N-representability conditions beyond T1 and T2: 7 electrons in 6 orbitals of the radical [C]#CS

The radical C₂HS (SMILES [C]#CS, with its heavy atoms numbered from the left). Bond lengths in Å: C1–C2 1.22; C2–S 1.70. We keep 7 electrons in 6 atom-centred combinations of ROHF/def2-SVP orbitals of the doublet, and freeze the other 22. They are 1 = p(C2), 2 = p(S), 3 = sp(C1), 4 = p(C1), 5 = p′(C2), 6 = p′(C1).

H = Σ h_pq E_pq + ½ Σ (pq|rs)(E_pq E_rs − δ_qr E_ps), where E_pq = a_p†a_q + b_p†b_q, and a and b annihilate up and down electrons. Our bounds are for this finite model, defined by these rounded integrals, with h_pq = h_qp, (pq|rs) = (qp|rs) = (rs|pq) and all others zero. All energies are in millihartree.
h11 = −2460, h22 = −1899, h33 = −2530, h44 = −2485, h55 = −2444, h66 = −2488, h12 = −79, h13 = 21, h15 = 1, h16 = −144, h23 = −2, h25 = 1, h26 = 11, h34 = −1, h36 = 8, h45 = −149
(11|11) = 636, (11|22) = 273, (11|33) = 294, (11|44) = 346, (11|55) = 561, (11|66) = 358, (22|22) = 481, (22|33) = 160, (22|44) = 179, (22|55) = 272, (22|66) = 178, (33|33) = 630, (33|44) = 551, (33|55) = 293, (33|66) = 550, (44|44) = 628, (44|55) = 354, (44|66) = 564, (55|55) = 621, (55|66) = 345, (66|66) = 632
(12|12) = 4, (13|13) = 4, (14|14) = 2, (15|15) = 34, (16|16) = 8, (25|25) = 1, (34|34) = 80, (35|35) = 4, (36|36) = 79, (45|45) = 7, (46|46) = 33, (56|56) = 1
(11|12) = −7, (11|13) = 2, (11|16) = −10, (11|23) = 1, (11|36) = −4, (11|45) = −10, (22|12) = 3, (22|13) = 3, (22|16) = −2, (22|23) = 2, (22|26) = 1, (22|36) = −6, (22|45) = −3, (33|12) = −5, (33|13) = 3, (33|16) = −15, (33|23) = −4, (33|26) = 4, (33|36) = −11, (33|45) = −18, (44|12) = −7, (44|13) = −1, (44|16) = −7, (44|23) = −2, (44|26) = 3, (44|34) = 1, (44|36) = −3, (44|45) = −8, (55|12) = −5, (55|13) = 4, (55|16) = −8, (55|36) = −5, (55|45) = −10, (66|12) = −8, (66|13) = −3, (66|16) = −8, (66|23) = −2, (66|26) = 4, (66|36) = 5, (66|45) = −8
(12|13) = 1, (12|36) = −1, (13|16) = 1, (13|36) = −10, (14|15) = −1, (14|34) = −5, (14|35) = 1, (14|56) = 1, (15|34) = 1, (15|35) = −1, (15|46) = 5, (16|26) = −1, (16|36) = −7, (16|45) = 4, (23|36) = 2, (24|34) = 1, (26|45) = −1, (34|35) = −11, (34|46) = 4, (34|56) = −1, (35|46) = −1, (36|45) = −1

We want a narrow window on the energy E of the lowest doublet. What should we reach for if even the three-index conditions T1 and T2 aren't enough? The variational 2-RDM (two-electron reduced density matrix) lower bound, or bootstrap, is a semidefinite program. Its unknowns are the one- and two-body moments (expectation values), and it minimizes ⟨H⟩ under conditions that the true state meets. The moments that it finds, the minimizer, need not be those of any state. They can be taken real, and averaged over spin rotations. For an open shell, averaging over rotations makes the program smaller but the bound weaker. We start with the sum rules ⟨N⟩ = 7, ⟨E_pq N⟩ = 7⟨E_pq⟩ and ⟨S²⟩ = ¾, and with ⟨O†O⟩ ≥ 0 for every O that removes two electrons (the P condition), adds two (Q) or moves one (G). Once we have added the three-index conditions, we set a target for the gap. At each step we try several further conditions, and keep the cheapest that meets the target, or else the cheapest that gains at least nine tenths as much as the best.

For orbital 1, say, α1 = a1†a1, β1 = b1†b1, α1′ = 1 − α1, n1 = E11, m1 = 2 − n1, q1 = n1 − 1, S1 is its spin, and z1 and s1 project on zero and single occupation. A configuration lists the number of electrons in each orbital. The upper bound comes from a trial state, here the lowest doublet eigenvector, at −10109.391. Its main configurations, with their weights rounded down, are 122110 23.7%, 022111 11.8%, 022021 10.4%, 121111 9.0%, 122020 8.4%, 112111 5.2%. Numbers are computed in floating point unless they are called proved. Proved bounds are rounded outwards. Unproved energies and gains can be off by 1 in their last digit, as we round them so that they add up. Working uses the printed numbers, an expectation value given without working uses the unrounded moments, and a 0 may be a small number rounded.

P, Q and G give −10129.274, which leaves a gap of 19.883. We show a few of the moments, rounded, in units of 10⁻³. We mostly pick ones that differ a lot from the trial state's, or that a test below depends on.
moment | meaning | trial state | minimizer
q4 | excess electrons in p(C1) | −163 | −188
q5 | excess electrons in p′(C2) | 169 | 142
S1·S6 | spin correlation of p(C2) and p′(C1) | −105 | −154
S3·S4 | spin correlation of sp(C1) and p(C1) | 19 | 40
S4·S6 | spin correlation of p(C1) and p′(C1) | 16 | 38
E61 | an electron from p(C2) to p′(C1) | 556 | 580
E43² | a pair from sp(C1) to p(C1) | −57 | −115
Against the trial state, the minimizer changes the terms of H that move no electrons by −22.81. Among the others, it saves most on moving an electron from p(C2) to p′(C1) (−9.25), then a pair from sp(C1) to p(C1) (−4.65), then a pair from sp(C1) to p′(C1) (−3.24).

Erdahl's T1 condition is ⟨O†O + OO†⟩ ≥ 0 for any sum O of products of three annihilators. The three-body terms cancel. T2 is like T1, but for products of a creator followed by two annihilators. The negative eigenvalues of the whole T1 matrix, over spin orbitals, add up to −362 in those units, with most weight on products of the orbitals 345 (17%), 136 (10%), 134 (7%) and 356 (6%). Those of T2 add up to −1199, led by 4†45 (5%), 6†45 (4%), 5†45 (3%) and 4†16 (3%).

To find the numbered tests, we scan thousands of simple inequalities at the minimizer, and pick a few that it breaks, favouring short ones with a large estimated gain.

(1) An odd number of electrons in p(S) and sp(C1) leaves a net spin. With Y = m2 + m3 − 2 q4 − 2 q5 − 1 and T = S2 + S3, Y + 2Tz is odd, so its square is at least 1, and averaging over rotations gives 3Y² + 4T² ≥ 3.
⟨Y²⟩ = ⟨9 − m2 − m3 + 4 q4 + 4 q5 + 2 z2 + 2 z3 − 4 s4 − 4 s5 + 2 m2m3 − 4 m2q4 − 4 m2q5 − 4 m3q4 − 4 m3q5 + 8 q4q5⟩ = 9000 − 180 − 271 + 4(−188) + 4(142) + 2(1) + 2(32) − 4(598) − 4(624) + 2(19) − 4(−43) − 4(39) − 4(22) − 4(8) + 8(−371) = 509
⟨T²⟩ = ⟨¾ s2 + ¾ s3 + 2 S2·S3⟩ = ¾(178) + ¾(208) + 2(−9) = 271.5
⟨3Y² + 4T² − 3⟩ = 3(509) + 4(271.5) − 3000 = −387, which is impossible. The trial state gives 112.

(2) This tests the amplitude for moving an electron from p(C1) to p′(C2) with the T1 operators u = b3a4a5, v = a3b4a5 and w = a3a5b5, writing (u,v) for ⟨u†v + vu†⟩.
(u,u) = ⟨β3α4α5 + β3′α4′α5′⟩ = ⟨¼ + ¼ q4 + ¼ q5 − ¼ m3q4 − ¼ m3q5 + ¼ q4q5 − ⅓ S3·S4 − ⅓ S3·S5 + ⅓ S4·S5⟩ = 250 + ¼(−188) + ¼(142) − ¼(22) − ¼(8) + ¼(−371) − ⅓(40) − ⅓(−35) + ⅓(−436) = −8.75, which is already impossible
(v,v) = ⟨α3β4α5 + α3′β4′α5′⟩ = ⟨¼ + ¼ q4 + ¼ q5 − ¼ m3q4 − ¼ m3q5 + ¼ q4q5 − ⅓ S3·S4 + ⅓ S3·S5 − ⅓ S4·S5⟩ = 250 + ¼(−188) + ¼(142) − ¼(22) − ¼(8) + ¼(−371) − ⅓(40) + ⅓(−35) − ⅓(−436) ≈ 259
(w,w) = ⟨α3α5β5 + α3′α5′β5′⟩ = ⟨½ + ½ q5 − ½ s5 − ½ m3q5⟩ = 500 + ½(142) − ½(624) − ½(8) = 255
(u,v) = ⟨−a3†b4†b3a4⟩ = ⟨⅔ S3·S4⟩ = ⅔(40) ≈ 26.7
(u,w) = ⟨a3†b5†b3a4⟩ = ⟨−⅙ E54m3 + ⅓ E53E34⟩ = −⅙(170) + ⅓(82) = −1
(v,w) = ⟨b5†b4α3′ − b5†b4α5⟩ = ⟨−½ E54n5 + ⅓ E54m3 − ⅙ E53E34⟩ = −½(520) + ⅓(170) − ⅙(82) = −217
For O = 4u − v − w, (O,O) = 16(−8.75) + 259 + 255 − 8(26.7) − 8(−1) + 2(−217) ≈ −266, which is impossible. The trial state gives 70.

T2′ extends T2 by letting each of its two squares add its own single annihilators, on any of the same orbitals, to O.
Adding all of T1, which costs 2695, leaves 7.421. Adding all of T2′ as well, which costs 30201, leaves 1.073.

Step 1. Together they give −10110.464, which leaves a gap of 1.073. We set a target of 0.05. The unit is now 10⁻⁴.
moment | meaning | trial state | minimizer
m3 | holes in sp(C1) | 2366 | 2536
S1·S6 | spin correlation of p(C2) and p′(C1) | −1048 | −1109
S3·S5 | spin correlation of sp(C1) and p′(C2) | −233 | −263
E61 | an electron from p(C2) to p′(C1) | 5555 | 5601
E62 | an electron from p(S) to p′(C1) | −356 | −395
Against the trial state, the minimizer changes the terms of H that move no electrons by −1.42. Among the others, it saves most on moving an electron from p(C2) to p′(C1) (−1.63).

We can ask that a few orbitals have a positive reduced density matrix, with only the electron numbers and spins that the other orbitals can complete. Its higher moments are new unknowns, shared with any other condition on those orbitals. Three-positivity is ⟨O†O⟩ ≥ 0 for every O with terms of degree one and three, with the three-body moments as new unknowns.
A condition's cost is its number of Lagrange multipliers: one for an equation or inequality, and r(r + 1)/2 for each spin block with r rows, which makes 2034 for P, Q and G. Its least eigenvalue is that of its matrix at the current minimizer, in the moments' units, with a row for each distinct product of operators. Its gain is the rise in the bound when we add it and solve again. A density matrix has a row for each allowed state. Higher moments are chosen to make the least eigenvalue as large as possible, even where kept conditions share them.
To search for good orbitals for a type and size of condition, we find its least eigenvalue on up to 20 sets, and try those where it is lowest.
condition | cost | least eigenvalue | gain
density matrix of {1,3,6} | 104 | −0.15 | 0.005
density matrix of {1,2,3,6} | 846 | −0.15 | 0.049
density matrix of {1,3,4,6} | 846 | −0.14 | 0.093
density matrix of {3,4,5,6} | 846 | −0.17 | 0.147
density matrices of all triples | 2080 | −0.15 | 0.016
three-positivity on {1,2,3,6} | 5732 | −2.1 | 0.035
three-positivity on {1,2,3,4,6} | 21330 | −3.6 | 0.158
three-positivity on {1,3,4,5,6} | 21330 | −5.5 | 0.583
We keep three-positivity on {1,3,4,5,6}, and the gap falls to 0.490.

Step 2.
moment | meaning | trial state | minimizer
m3 | holes in sp(C1) | 2366 | 2427
S2·S4 | spin correlation of p(S) and p(C1) | 11 | 4
S3·S5 | spin correlation of sp(C1) and p′(C2) | −233 | −247
E61 | an electron from p(C2) to p′(C1) | 5555 | 5572
E63² | a pair from sp(C1) to p′(C1) | −1399 | −1419

The Brillouin conditions are ⟨[H, E_pq]⟩ = 0, which holds in any eigenstate.
condition | cost | least eigenvalue | gain
Brillouin conditions | 15 | – | 0.003
density matrix of {1,2,6} | 104 | 0 | 0.001
density matrix of {1,2,3,6} | 846 | −0.08 | 0.058
density matrix of {1,3,4,6} | 846 | −0.04 | 0.115
density matrix of {1,3,5,6} | 846 | −0.03 | 0.083
three-positivity on {1,2,3,6} | 5732 | −0.94 | 0.036
three-positivity on {1,2,3,4,6} | 21330 | −2.6 | 0.183
three-positivity on {1,2,3,5,6} | 21330 | −2.6 | 0.171
The last addition has raised the gain of the density matrix of {1,3,4,6} from 0.093 to 0.115. We keep three-positivity on {1,2,3,4,6}, and the gap falls to 0.307.

Step 3.
moment | meaning | trial state | minimizer
S2·S4 | spin correlation of p(S) and p(C1) | 11 | 5
S2·S5 | spin correlation of p(S) and p′(C2) | −12 | −6
S5·S6 | spin correlation of p′(C2) and p′(C1) | −172 | −179
E61 | an electron from p(C2) to p′(C1) | 5555 | 5558
E63² | a pair from sp(C1) to p′(C1) | −1399 | −1414

condition | cost | least eigenvalue | gain
density matrix of {1,2,6} | 104 | 0 | 0.004
density matrix of {1,2,5,6} | 846 | 0 | 0.019
density matrix of {1,3,4,6} | 846 | 0 | 0.086
density matrix of {3,4,5,6} | 846 | −0.01 | 0.049
three-positivity on {1,2,5,6} | 5732 | 0 | 0.000
three-positivity on {1,2,3,4,5} | 21330 | −0.04 | 0.010
three-positivity on {1,2,3,5,6} | 21330 | 0 | 0.015
three-positivity on {1,2,4,5,6} | 21330 | −0.37 | 0.028
The last addition has cut the gain of three-positivity on {1,2,3,5,6} from 0.171 to 0.015. We keep the density matrix of {1,3,4,6}, and the gap falls to 0.221.

We stop here, as the program now has too many unknowns.

These three additions cost 43506, and fall short of the target. Leaving out each addition in turn would lose 0.603, 0.154 and 0.086. With our additions but without T2′, the gap would be 0.262. For the member of the multiplet with Sz = S, which S₊ annihilates, instead of the average over rotations, P, Q, G, T1 and T2′ alone would leave 0.410.

For the conditions that we kept, the Lagrange multipliers write H as a constant plus terms with nonnegative expectation values (a sum-of-squares certificate, too long to print). Rounding them and the trial state, checking in exact arithmetic and rounding the result outwards proves −10109.613 ≤ E ≤ −10109.390.
Evaluating the certificate in the trial state shows where the remaining gap is, rounded so as to add up: 0.050 in all of T2′, 0.105 in three-positivity on {1,3,4,5,6}, 0.054 in three-positivity on {1,2,3,4,6} and 0.012 in the density matrix of {1,3,4,6}. The other conditions have under 0.001 each.